A Schur complement for hard-core bosons on a wheel with six spokes

The bonds ⟨ij⟩ are 1–2, 1–6, 1–7, 2–3, 2–7, 3–4, 3–7, 4–5, 4–7, 5–6, 5–7, 6–7. N bosons, at most one to a site, have H = Σ [V nᵢnⱼ − t(bᵢ†bⱼ + bⱼ†bᵢ)]. Enclose the lowest eigenvalue E₀ for
  (a) N = 3; t = 2; V = 3
  (b) N = 3; t = 1; V = 6
  (c) N = 3; t = 1; V = 1

Bounds, including intermediate ones, are rounded outwards (lower ones down, upper ones up). Percentages come from the rounded numbers as printed.

(a) No off-diagonal element is positive, so by Perron–Frobenius some ground state is nonnegative and has every symmetry. Up to the site permutations (1 2 3 4 5 6) and (1 3)(4 6), the amplitudes (with their weights) are ψ₁ on 1110000 (6), ψ₂ on 1101000 (12), ψ₃ on 1100001 (6), ψ₄ on 1010100 (2), ψ₅ on 1010001 (6), ψ₆ on 1001001 (3). The weight w counts the configurations that share an amplitude. H is symmetric for the squared norm Σ wψ², and ⟨H⟩ = Σ wψ(Hψ)/Σ wψ². On the amplitudes, H acts as
  (Hψ)₁ = 6ψ₁ − 4ψ₂ − 4ψ₃ − 2ψ₅
  (Hψ)₂ = −2ψ₁ − ψ₂ − 2ψ₃ − 2ψ₄ − 2ψ₅ − 2ψ₆
  (Hψ)₃ = −4ψ₁ − 4ψ₂ + 9ψ₃ − 4ψ₅
  (Hψ)₄ = −12ψ₂ − 6ψ₅
  (Hψ)₅ = −2ψ₁ − 4ψ₂ − 4ψ₃ − 2ψ₄ + 6ψ₅ − 4ψ₆
  (Hψ)₆ = −8ψ₂ − 8ψ₅ + 6ψ₆

Single out ψ₂, which has the lowest diagonal entry. Call its index a, and write Hₐₖ for the coefficient of ψₖ in (Hψ)ₐ. The block Q of the other amplitudes has no positive off-diagonal element. So for any positive vector u, it exceeds the diagonal matrix of the ratios dₖ = (Qu)ₖ/uₖ by a sum of squares. Eliminating those amplitudes then proves H ≥ E, if E is below every dₖ and Σₖ HₐₖHₖₐ/(dₖ − E) ≤ Hₐₐ − E. With u = (1, …, 1) the ratios are 0, 1, −6, −6, −2, and E = −10.85 passes:
  8/(0 + 10.85) + 8/(1 + 10.85) + 24/(−6 + 10.85) + 8/(−6 + 10.85) + 16/(−2 + 10.85) ≤ 9.8183 ≤ −1 + 10.85 = 9.85.

With u = (4, 4, 12, 7, 7) the ratios are −3/2, −2, −7/2, −34/7, −2, and E = −10.09 passes:
  8/(−3/2 + 10.09) + 8/(−2 + 10.09) + 24/(−7/2 + 10.09) + 8/(−34/7 + 10.09) + 16/(−2 + 10.09) ≤ 9.0687 ≤ −1 + 10.09 = 9.09.

For an upper bound, ψ = (4, 8, 4, 14, 7, 7) has Hψ = (−38, −80, −40, −138, −70, −78) and ⟨H⟩ = (−912 − 7680 − 960 − 3864 − 2940 − 1638)/(96 + 768 + 96 + 392 + 294 + 147) ≤ −10.0356. Second-order perturbation theory, Hₐₐ − Σₖ HₐₖHₖₐ/(Hₖₖ − Hₐₐ), gives −1 − 8/7 − 4/5 − 24 − 8/7 − 16/7 ≈ −30.371, provably too low.

Hence −10.09 ≤ E₀ ≤ −10.0356, a gap of 0.54% of the trial energy's depth below the best unsymmetrized configuration (at 0). Numerically (uncertified) E₀ ≈ −10.0438, so the lower bound has 85% of the slack.

(b) Now
  (Hψ)₁ = 12ψ₁ − 2ψ₂ − 2ψ₃ − ψ₅
  (Hψ)₂ = −ψ₁ + 4ψ₂ − ψ₃ − ψ₄ − ψ₅ − ψ₆
  (Hψ)₃ = −2ψ₁ − 2ψ₂ + 18ψ₃ − 2ψ₅
  (Hψ)₄ = −6ψ₂ − 3ψ₅
  (Hψ)₅ = −ψ₁ − 2ψ₂ − 2ψ₃ − ψ₄ + 12ψ₅ − 2ψ₆
  (Hψ)₆ = −4ψ₂ − 4ψ₅ + 12ψ₆

Single out ψ₄. With u = (1, …, 1) the ratios are 7, 0, 12, 5, 4, and E = −2.68 passes:
  6/(0 + 2.68) + 3/(5 + 2.68) ≤ 2.6295 ≤ 2.68.

With u = (1, 3, 1, 2, 2) the ratios are 2, 2, 6, 11/2, 2, and E = −1.94 passes:
  6/(2 + 1.94) + 3/(11/2 + 1.94) ≤ 1.9261 ≤ 1.94.

For an upper bound, ψ = (1, 5, 1, 22, 3, 2) has Hψ = (−3, −9, 0, −39, −3, −8) and ⟨H⟩ = (−18 − 540 − 1716 − 54 − 48)/(6 + 300 + 6 + 968 + 54 + 12) = −1188/673 ≤ −1.7652. Second-order perturbation theory gives −3/2 − 1/4 = −1.75, provably too high.

Hence −1.94 ≤ E₀ ≤ −1.7652, a gap of 9.9% of the trial energy's depth below the best unsymmetrized configuration (at 0). Numerically E₀ ≈ −1.7707, so the lower bound has 97% of the slack.

(c) Now
  (Hψ)₁ = 2ψ₁ − 2ψ₂ − 2ψ₃ − ψ₅
  (Hψ)₂ = −ψ₁ − ψ₂ − ψ₃ − ψ₄ − ψ₅ − ψ₆
  (Hψ)₃ = −2ψ₁ − 2ψ₂ + 3ψ₃ − 2ψ₅
  (Hψ)₄ = −6ψ₂ − 3ψ₅
  (Hψ)₅ = −ψ₁ − 2ψ₂ − 2ψ₃ − ψ₄ + 2ψ₅ − 2ψ₆
  (Hψ)₆ = −4ψ₂ − 4ψ₅ + 2ψ₆

Single out ψ₂. With u = (1, …, 1) the ratios are −1, −1, −3, −4, −2, and E = −5.93 passes:
  2/(−1 + 5.93) + 2/(−1 + 5.93) + 6/(−3 + 5.93) + 2/(−4 + 5.93) + 4/(−2 + 5.93) ≤ 4.9133 ≤ −1 + 5.93 = 4.93.

With u = (2, 2, 5, 3, 3) the ratios are −3/2, −2, −9/5, −11/3, −2, and E = −5.67 passes:
  2/(−3/2 + 5.67) + 2/(−2 + 5.67) + 6/(−9/5 + 5.67) + 2/(−11/3 + 5.67) + 4/(−2 + 5.67) ≤ 4.6633 ≤ −1 + 5.67 = 4.67.

For an upper bound, ψ = (4, 7, 4, 11, 7, 7) has Hψ = (−21, −40, −24, −63, −37, −42) and ⟨H⟩ = (−504 − 3360 − 576 − 1386 − 1554 − 882)/(96 + 588 + 96 + 242 + 294 + 147) = −8262/1463 ≤ −5.6473. Second-order perturbation theory gives −1 − 2/3 − 1/2 − 6 − 2/3 − 4/3 ≈ −10.167, provably too low.

Hence −5.67 ≤ E₀ ≤ −5.6473, a gap of 0.40% of the trial energy's depth below the best unsymmetrized configuration (at 0). Numerically E₀ ≈ −5.6532, so the lower bound has 74% of the slack.